Li₃He¹⁰⁺ as an irregular cluster: a lower bound from the local energy, built term by term

An electron moves around these fixed nuclei, with positions (x, y, z) in bohr:
  1: charge 2 at (−0.39, 0.05, −0.1)
  2: charge 3 at (−0.06, −0.24, 0.05)
  3: charge 3 at (0.2, 0.04, −0.14)
  4: charge 3 at (−0.03, 0.19, 0.12)
E is the ground-state energy. In atomic units, without the constant repulsion between the nuclei, H = −∇²/2 + V, where V is the sum over the nuclei of −(charge)/(distance from the nucleus). Write Δ for ∇².
A variational calculation with many Gaussians gives E ≈ −24.87 (computed). The task is to prove a lower bound without a basis set.

Terms that are alike share a coefficient, and are written as sums:
  Σ is over all the nuclei
  Σ_A is over nucleus 1
  Σ_B is over nucleus 2
  Σ_C is over nucleus 3
  Σ_D is over nucleus 4
  Σ_K is over the pair (3, 4), 0.38 apart
  Σ_L is over the pair (1, 2), 0.46 apart
  Σ_M is over the pair (1, 4), 0.44 apart
  Σ_N is over the pair (2, 3), 0.43 apart
  Σ_O is over the pair (2, 4), 0.44 apart
  Σ_P is over the pair (1, 3), 0.59 apart
  Σ_T is over the triple (2, 3, 4)
Inside a sum, a, b and d are the electron's distances from the first, second and third nucleus. So |∇a| = 1 and Δa = 2/a, and c = ∇a·∇b is the cosine of the angle between the directions to the two nuclei. Also r² = x² + y² + z².

The local energy of φ = exp(−S) is
  W = Hφ/φ = V + ΔS/2 − |∇S|²/2.
For any state ψ, integration by parts gives ⟨ψ|H − W|ψ⟩ = ∫|∇ψ − ψ∇φ/φ|²/2 ≥ 0, so E ≥ inf W (Barta's inequality). Here S must be finite inside the region. It may have cusps, but no kink across a surface, which would add a delta function to W. W is concave in the coefficients of S, so optimizing them is a convex problem with one constraint for each configuration, and only a few constraints are active. Adding a multiple of f to S changes W at the rate Δf/2 − ∇S·∇f. It can raise the best bound by at most its coefficient times the sum of these rates, weighted by the active constraints' Lagrange multipliers. Limits are for ε → 0⁺. Where W diverges, the constraint is that its leading coefficient is not negative, and the rates are those of that coefficient. The rates use the printed coefficients. Multipliers and optimized values are only computed. The multipliers add up to 1, apart from those where W diverges, and negligible ones are left out. “Proved” means that W ≥ the bound was verified for all configurations by interval arithmetic on boxes, with 1/r as a coordinate far away, and with each pole bounded through its coefficient. Proved bounds are rounded down, and the gaps and their percentages come from the bounds and E as printed.

Start with S = α Σ_A(a) + β Σ_B(a) + γ Σ_C(a) + δ Σ_D(a), a product of orbitals on all the nuclei. W's poles at the nuclei must not be negative, so α ≥ 2, β ≥ 3, γ ≥ 3 and δ ≥ 3. But far away all the ∇a are parallel, so |∇S|² tends to at least 121, and the best bound is only −121/2. S needs each cusp only near its own nucleus.

Each new term comes from a scan of simple ones, with additive constants sized from the variational calculation. Every candidate in turn is added, with all the coefficients roughly optimized, and one is picked by how close its bound comes to the computed E, with a penalty for a long formula. The other candidates shown are sampled afterwards, favouring those that gain, but leaving out any that beat it or nearly tie. Pairs of the candidates shown are tried too, though some may be skipped. A pair is kept only if it looks clearly better than those tried that include the term picked and have no tiny coefficient. The search also tries dropping a term that it added earlier, or changing any additive constant in it. These tries are reported only when they are adopted.

Round 1. About 430 candidates are tried for a term ηf, including these:
  f = Σ_P(ln(0.3 + ab)), Δf = Σ_P(2a/(b(0.3 + ab)) + 2b/(a(0.3 + ab)) + 2c/(0.3 + ab) − a²/(0.3 + ab)² − b²/(0.3 + ab)² − 2abc/(0.3 + ab)²).
  f = ln(Σ(exp(−4a))), for which, with m for the sum, ∇m = Σ((−4 exp(−4a))∇a), Δm = Σ((16 − 8/a) exp(−4a)) and Δf = Δm/m − |∇m|²/m².
  f = Σ_B(ln(0.3 + a)), Δf = Σ_B(2/(a(0.3 + a)) − 1/(0.3 + a)²).
  f = ln(0.5 Σ_A(exp(−3a)) + Σ_B(exp(−3a)) + Σ_C(exp(−3a)) + Σ_D(exp(−3a))).
With all the coefficients optimized again:
  f | best η | bound
  Σ_P(ln(0.3 + ab)) | 2.2 | −34.4
  ln(Σ(exp(−4a))) | −0.94 | −26.0
  Σ_B(ln(0.3 + a)) | 0.40 | −50.1
  ln(0.5 Σ_A(exp(−3a)) + Σ_B(exp(−3a)) + Σ_C(exp(−3a)) + Σ_D(exp(−3a))) | −1.6 | −25.6
Keep ln(0.5 Σ_A(exp(−3a)) + Σ_B(exp(−3a)) + Σ_C(exp(−3a)) + Σ_D(exp(−3a))), so that S = α Σ_A(a) + β Σ_B(a) + γ Σ_C(a) + δ Σ_D(a) + η ln(0.5 Σ_A(exp(−3a)) + Σ_B(exp(−3a)) + Σ_C(exp(−3a)) + Σ_D(exp(−3a))).
With η = −1.57, δ = 0.47, γ = 0.36, β = 0.35 and α = 0.21, E ≥ −25.61 is proved, which leaves a gap of 0.74 to the computed E.
At the optimum, the active constraints are:
  (1) (−0.08, −0.05, −0.18), 0.30 from nuclei 2 and 3: multiplier 0.43
  (2) (−0.01, 0.29, 0.2), 0.13 from nucleus 4: multiplier 0.25
  (3) (0.17, −0.01, 0.16), 0.29 from nucleus 4: multiplier 0.18
  (4) (−0.06, −0.36, 0.06), 0.12 from nucleus 2: multiplier 0.1
  (5) (0.3, 0.03, −0.19), 0.11 from nucleus 3: multiplier 0.04

Round 2. About 390 candidates are tried for a term ζf, including these:
  f = Σ_M((a − b)²/(a + b)²), Δf = Σ_M(4(a − b)/(a(a + b)²) − 4(a − b)/(b(a + b)²) + 4(1 − c)/(a + b)² − 4(a − b)²/(a(a + b)³) − 4(a − b)²/(b(a + b)³) + 12(1 + c)(a − b)²/(a + b)⁴).
  f = Σ_K(ln(0.03 + (a − b)²)), Δf = Σ_K(4(a − b)/(a(0.03 + (a − b)²)) − 4(a − b)/(b(0.03 + (a − b)²)) + 4(1 − c)/(0.03 + (a − b)²) + 8(a − b)²(c − 1)/(0.03 + (a − b)²)²).
  f = Σ_K(a/(1 + b)), Δf = Σ_K(2/(a(1 + b)) − 2a/(b(1 + b)²) − 2c/(1 + b)² + 2a/(1 + b)³).
  f = ln(Σ_A(exp(−6a)) + 1.5 Σ_B(exp(−6a)) + Σ_C(exp(−6a)) + Σ_D(exp(−6a))).
  f = Σ_K(ab/(a + b)), Δf = Σ_K(2a/(b(a + b)) + 2b/(a(a + b)) + 2c/(a + b) − 2a(2 + c)/(a + b)² − 2b(2 + c)/(a + b)² + 4ab(1 + c)/(a + b)³).
  f = Σ_P(1/(a + b)), Δf = Σ_P(−2/(a(a + b)²) − 2/(b(a + b)²) + 4(1 + c)/(a + b)³).
  f = √(0.3 + r²), Δf = 3/√(0.3 + r²) − r²/((0.3 + r²)√(0.3 + r²)).
With all the coefficients optimized again:
  f | rates at (1), (2), (3), (4), (5) | weighted sum | best ζ | bound
  Σ_M((a − b)²/(a + b)²) | 2.2, 2.1, 0.48, 0.52, 0.80 | 1.6 | 0.022 | −25.56
  Σ_K(ln(0.03 + (a − b)²)) | 8.3, −23, 52, 12, −29 | 7.2 | no gain (meaning under about 1% of what is left to gain)
  Σ_K(a/(1 + b)) | 1.1, −3.3, 0.41, −1.2, 1.9 | −0.32 | −0.11 | −25.56
  ln(Σ_A(exp(−6a)) + 1.5 Σ_B(exp(−6a)) + Σ_C(exp(−6a)) + Σ_D(exp(−6a))) | 4.3, −3.9, 7.4, −10, −9.8 | 0.81 | 0.072 | −25.56
  Σ_K(ab/(a + b)) | −0.011, 0.52, −0.37, −1.8, 1.3 | −0.069 | no gain
  Σ_P(1/(a + b)) | −10, 7.3, 5.2, 7.0, 8.4 | −0.50 | no gain
  √(0.3 + r²) | 1.3, −0.95, 0.80, −1.1, −1.1 | 0.31 | 1.7 | −25.22
Keep √(0.3 + r²), so that S = α Σ_A(a) + β Σ_B(a) + γ Σ_C(a) + δ Σ_D(a) + η ln(0.5 Σ_A(exp(−3a)) + Σ_B(exp(−3a)) + Σ_C(exp(−3a)) + Σ_D(exp(−3a))) + ζ√(0.3 + r²).
With ζ = 1.67, η = −1.75, δ = 0.02, γ = −0.09, β = −0.104 and α = 0.03, E ≥ −25.24 is proved, which leaves a gap of 0.37.
At the optimum, the active constraints are:
  (1) (−0.03, 0.01, −0.03), 0.23 from nucleus 4: multiplier 0.38
  (2) (−0.08, 0.4, 0.16), 0.22 from nucleus 4: multiplier 0.36
  (3) (−0.093, −0.364, 0.048), 0.13 from nucleus 2: multiplier 0.17
  (4) (0.26, 0.04, −0.17), 0.067 from nucleus 3: multiplier 0.05
  (5) (−0.77, 0.04, −0.15), 0.38 from nucleus 1: multiplier 0.04

Round 3. About 390 candidates are tried for a term κf, including these:
  f = x/(0.3 + r²), Δf = 8r²x/(0.3 + r²)³ − 10x/(0.3 + r²)².
  f = Σ_O(ln(0.03 + ab)), Δf = Σ_O(2a/(b(0.03 + ab)) + 2b/(a(0.03 + ab)) + 2c/(0.03 + ab) − a²/(0.03 + ab)² − b²/(0.03 + ab)² − 2abc/(0.03 + ab)²).
  f = Σ_K(ab/(a + b)).
  f = √(0.03 + r²), Δf = 3/√(0.03 + r²) − r²/((0.03 + r²)√(0.03 + r²)).
  f = Σ_P(a/(1 + b)), Δf = Σ_P(2/(a(1 + b)) − 2a/(b(1 + b)²) − 2c/(1 + b)² + 2a/(1 + b)³).
  f = ln(Σ(1/(0.5 + a)²)), for which, with m for the sum, ∇m = Σ((−2/(0.5 + a)³)∇a), Δm = Σ(6/(0.5 + a)⁴ − 4/(a(0.5 + a)³)) and Δf = Δm/m − |∇m|²/m².
With all the coefficients optimized again:
  f | rates at (1), (2), (3), (4), (5) | weighted sum | best κ | bound
  x/(0.3 + r²) | 3.8, 1.6, 2.5, −13, −0.23 | 1.8 | 0.045 | −25.16
  Σ_O(ln(0.03 + ab)) | 11, −17, −6.6, −14, −13 | −4.3 | −0.0045 | −25.21
  Σ_K(ab/(a + b)) | 0.61, −1.2, −1.9, 5.8, −2.6 | −0.34 | −0.098 | −25.21
  √(0.03 + r²) | 8.0, −3.1, −2.6, −1.8, −4.9 | 1.2 | 0.15 | −25.10
  Σ_P(a/(1 + b)) | 2.6, −0.56, −0.52, −9.0, −1.6 | 0.18 | 0.098 | −25.21
  ln(Σ(1/(0.5 + a)²)) | −4.4, 6.5, 2.1, −11, 8.8 | 0.83 | 0.14 | −25.15
Keep √(0.03 + r²), so that S = α Σ_A(a) + β Σ_B(a) + γ Σ_C(a) + δ Σ_D(a) + η ln(0.5 Σ_A(exp(−3a)) + Σ_B(exp(−3a)) + Σ_C(exp(−3a)) + Σ_D(exp(−3a))) + ζ√(0.3 + r²) + κ√(0.03 + r²).
With κ = 0.15, ζ = 1.7, η = −1.82, δ = −0.1, γ = −0.217, β = −0.24 and α = 0.01, E ≥ −25.11 is proved, which leaves a gap of 0.24.
At the optimum, the active constraints are:
  (1) (−0.019, 0.202, −0.073), 0.19 from nucleus 4: multiplier 0.456
  (2) (−0.47, 0.04, 0.42), 0.53 from nucleus 1: multiplier 0.21
  (3) (−0.07, −0.338, 0.034), 0.10 from nucleus 2: multiplier 0.19
  (4) (0.14, 0, 0.05), 0.20 from nucleus 3: multiplier 0.09
  (5) (−0.05, −0.11, −0.14), 0.23 from nucleus 2: multiplier 0.05
  (6) (0.25, 0.04, −0.16), 0.054 from nucleus 3: multiplier 0.004

Round 4. About 380 candidates are tried for a term νf, including these:
  f = ln(Σ_A(exp(−6a)) + Σ_B(exp(−6a)) + Σ_C(exp(−6a)) + 0.7 Σ_D(exp(−6a))).
  f = Σ_D(1/(0.3 + a²)), Δf = Σ_D(8a²/(0.3 + a²)³ − 6/(0.3 + a²)²).
  f = Σ_D(√(0.03 + a²)), Δf = Σ_D(3/√(0.03 + a²) − a²/((0.03 + a²)√(0.03 + a²))).
  f = x²/√(0.03 + r²), Δf = −7x²/((0.03 + r²)√(0.03 + r²)) + 3r²x²/((0.03 + r²)²√(0.03 + r²)) + 2/√(0.03 + r²).
  f = ln(Σ_A(exp(−6a)) + Σ_B(exp(−6a)) + 1.5 Σ_C(exp(−6a)) + Σ_D(exp(−6a))).
  f = Σ_L((a − b)³), Δf = Σ_L(−6a²/b + 30a + 6b²/a − 30b − 12ac + 12bc).
  f = Σ_A(√(0.1 + a²)), Δf = Σ_A(3/√(0.1 + a²) − a²/((0.1 + a²)√(0.1 + a²))).
With all the coefficients optimized again:
  f | rates at (1), (2), (3), (4), (5), (6) | weighted sum | best ν | bound
  ln(Σ_A(exp(−6a)) + Σ_B(exp(−6a)) + Σ_C(exp(−6a)) + 0.7 Σ_D(exp(−6a))) | 0.61, 24, −18, −3.5, 0.91, −62 | 1.4 | 0.045 | −25.060
  Σ_D(1/(0.3 + a²)) | −15, 14, 14, −11, 2.7, 12 | −2.0 | −0.010 | −25.094
  Σ_D(√(0.03 + a²)) | 3.0, −3.4, −3.4, 2.5, −0.037, −2.2 | 0.22 | 0.071 | −25.095
  x²/√(0.03 + r²) | 3.5, −3.1, 2.3, −2.3, 3.3, −5.3 | 1.3 | 0.0059 | −25.100
  ln(Σ_A(exp(−6a)) + Σ_B(exp(−6a)) + 1.5 Σ_C(exp(−6a)) + Σ_D(exp(−6a))) | −0.267, 24.2, −15.5, −4.91, 1.52, −65.4 | 1.4 | 0.034 | −25.072
  Σ_L((a − b)³) | −0.17, −0.16, −2.4, 0.14, 0.97, 0.21 | −0.51 | −0.022 | −25.098
  Σ_A(√(0.1 + a²)) | 2.0, −2.3, −1.3, −0.40, 2.4, −3.1 | 0.25 | 0.18 | −25.075
Keep ln(Σ_A(exp(−6a)) + Σ_B(exp(−6a)) + Σ_C(exp(−6a)) + 0.7 Σ_D(exp(−6a))), so that S = α Σ_A(a) + β Σ_B(a) + γ Σ_C(a) + δ Σ_D(a) + η ln(0.5 Σ_A(exp(−3a)) + Σ_B(exp(−3a)) + Σ_C(exp(−3a)) + Σ_D(exp(−3a))) + ζ√(0.3 + r²) + κ√(0.03 + r²) + ν ln(Σ_A(exp(−6a)) + Σ_B(exp(−6a)) + Σ_C(exp(−6a)) + 0.7 Σ_D(exp(−6a))).
With ν = 0.046, κ = 0.16, ζ = 1.7, η = −1.98, δ = −0.19, γ = −0.275, β = −0.298 and α = −0.026, E ≥ −25.068 is proved, which leaves a gap of 0.20.
At the optimum, the active constraints are:
  (1) (−0.47, 0.02, 0.22), 0.33 from nucleus 1: multiplier 0.3
  (2) (0.18, 0.01, 0.01), 0.15 from nucleus 3: multiplier 0.24
  (3) (−0.05, 0.18, −0.07), 0.19 from nucleus 4: multiplier 0.22
  (4) (−0.063, −0.335, 0.024), 0.099 from nucleus 2: multiplier 0.14
  (5) (−0.02, 0.33, 0.08), 0.15 from nucleus 4: multiplier 0.06
  (6) (−0.2, −0.01, 0.11), 0.26 from nucleus 4: multiplier 0.04

Round 5. About 340 candidates are tried for a term τf, including these:
  f = x²y²/(0.1 + r²)², Δf = 2x²/(0.1 + r²)² + 2y²/(0.1 + r²)² − 44x²y²/(0.1 + r²)³ + 24r²x²y²/(0.1 + r²)⁴.
  f = Σ_M(b/(0.1 + a)), Δf = Σ_M(2/(b(0.1 + a)) − 2b/(a(0.1 + a)²) − 2c/(0.1 + a)² + 2b/(0.1 + a)³).
  f = ln(Σ_A(exp(−3a)) + Σ_B(exp(−3a)) + Σ_C(exp(−3a)) + 0.03 Σ_D(exp(−3a))).
  f = Σ_B(ln(1 + a)), Δf = Σ_B(2/(a(1 + a)) − 1/(1 + a)²).
  f = Σ_N(ln(a + b)), Δf = Σ_N(2/(a(a + b)) + 2/(b(a + b)) − 2(1 + c)/(a + b)²).
  f = Σ_A(ln(0.03 + a²)), Δf = Σ_A(6/(0.03 + a²) − 4a²/(0.03 + a²)²).
With all the coefficients optimized again:
  f | rates at (1), (2), (3), (4), (5), (6) | weighted sum | best τ | bound
  x²y²/(0.1 + r²)² | 1.6, 1.8, 1.0, 1.7, 2.3, 1.7 | 1.6 | 0.019 | −25.036
  Σ_M(b/(0.1 + a)) | −0.46, 2.9, 6.8, −2.9, 2.9, 4.3 | 2.0 | 0.0058 | −25.053
  ln(Σ_A(exp(−3a)) + Σ_B(exp(−3a)) + Σ_C(exp(−3a)) + 0.03 Σ_D(exp(−3a))) | 6.9, −6.8, −2.2, −5.6, 6.6, −3.2 | −0.56 | −0.0073 | −25.058
  Σ_B(ln(1 + a)) | −1.99, 1.01, −0.497, 3.89, −2.41, 1.39 | −0.0083 | no gain
  Σ_N(ln(a + b)) | −6.44, 11.3, −0.257, −0.688, −6.48, −1.13 | 0.19 | no gain
  Σ_A(ln(0.03 + a²)) | −8.2, −5.3, 9.7, −8.7, −6.4, 16 | −2.6 | −0.0097 | −25.048
Keep x²y²/(0.1 + r²)², so that S = α Σ_A(a) + β Σ_B(a) + γ Σ_C(a) + δ Σ_D(a) + η ln(0.5 Σ_A(exp(−3a)) + Σ_B(exp(−3a)) + Σ_C(exp(−3a)) + Σ_D(exp(−3a))) + ζ√(0.3 + r²) + κ√(0.03 + r²) + ν ln(Σ_A(exp(−6a)) + Σ_B(exp(−6a)) + Σ_C(exp(−6a)) + 0.7 Σ_D(exp(−6a))) + τx²y²/(0.1 + r²)².
With τ = 0.02, ν = 0.05, κ = 0.18, ζ = 1.65, η = −2, δ = −0.206, γ = −0.277, β = −0.31 and α = −0.02, E ≥ −25.044 is proved, which leaves a gap of 0.17.
At the optimum, the active constraints with the largest multipliers are:
  (1) (0.177, 0.036, 0.014), 0.16 from nucleus 3: multiplier 0.29
  (2) (−0.153, −0.344, 0.035), 0.14 from nucleus 2: multiplier 0.22
  (3) (−0.076, 0.171, −0.067), 0.19 from nucleus 4: multiplier 0.13
  (4) (−0.47, 0.4, −0.05), 0.36 from nucleus 1: multiplier 0.12

Round 6. About 340 candidates are tried for a term ξf, including these:
  f = z²/√(0.1 + r²), Δf = −7z²/((0.1 + r²)√(0.1 + r²)) + 3r²z²/((0.1 + r²)²√(0.1 + r²)) + 2/√(0.1 + r²).
  f = Σ_T(abd/(a + b + d)²).
  f = Σ_C(√(0.3 + a²)), Δf = Σ_C(3/√(0.3 + a²) − a²/((0.3 + a²)√(0.3 + a²))).
  f = ln(Σ(1/(0.5 + a²))), for which, with m for the sum, ∇m = Σ((−2a/(0.5 + a²)²)∇a), Δm = Σ(8a²/(0.5 + a²)³ − 6/(0.5 + a²)²) and Δf = Δm/m − |∇m|²/m².
  f = z/(0.3 + r²), Δf = 8r²z/(0.3 + r²)³ − 10z/(0.3 + r²)².
  f = Σ_L((a − b)³).
With all the coefficients optimized again:
  f | best ξ | bound
  z²/√(0.1 + r²) | 0.014 | −25.018
  Σ_T(abd/(a + b + d)²) | −0.35 | −25.023
  Σ_C(√(0.3 + a²)) | −0.036 | −25.028
  ln(Σ(1/(0.5 + a²))) | −0.22 | −25.011
  z/(0.3 + r²) | −0.0019 | −25.033
  Σ_L((a − b)³) | no gain
Keep ln(Σ(1/(0.5 + a²))), so that S = α Σ_A(a) + β Σ_B(a) + γ Σ_C(a) + δ Σ_D(a) + η ln(0.5 Σ_A(exp(−3a)) + Σ_B(exp(−3a)) + Σ_C(exp(−3a)) + Σ_D(exp(−3a))) + ζ√(0.3 + r²) + κ√(0.03 + r²) + ν ln(Σ_A(exp(−6a)) + Σ_B(exp(−6a)) + Σ_C(exp(−6a)) + 0.7 Σ_D(exp(−6a))) + τx²y²/(0.1 + r²)² + ξ ln(Σ(1/(0.5 + a²))).
With ξ = −0.2, τ = 0.02, ν = 0.06, κ = 0.2, ζ = 1.35, η = −2.03, δ = −0.224, γ = −0.288, β = −0.322 and α = −0.059, E ≥ −25.017 is proved, which leaves a gap of 0.15.

In all, S = −0.059 Σ_A(a) − 0.322 Σ_B(a) − 0.288 Σ_C(a) − 0.224 Σ_D(a) − 2.03 ln(0.5 Σ_A(exp(−3a)) + Σ_B(exp(−3a)) + Σ_C(exp(−3a)) + Σ_D(exp(−3a))) + 1.35√(0.3 + r²) + 0.2√(0.03 + r²) + 0.06 ln(Σ_A(exp(−6a)) + Σ_B(exp(−6a)) + Σ_C(exp(−6a)) + 0.7 Σ_D(exp(−6a))) + 0.02x²y²/(0.1 + r²)² − 0.2 ln(Σ(1/(0.5 + a²)))
gives E ≥ −25.017. The gap is 0.59% of the binding energy, −E.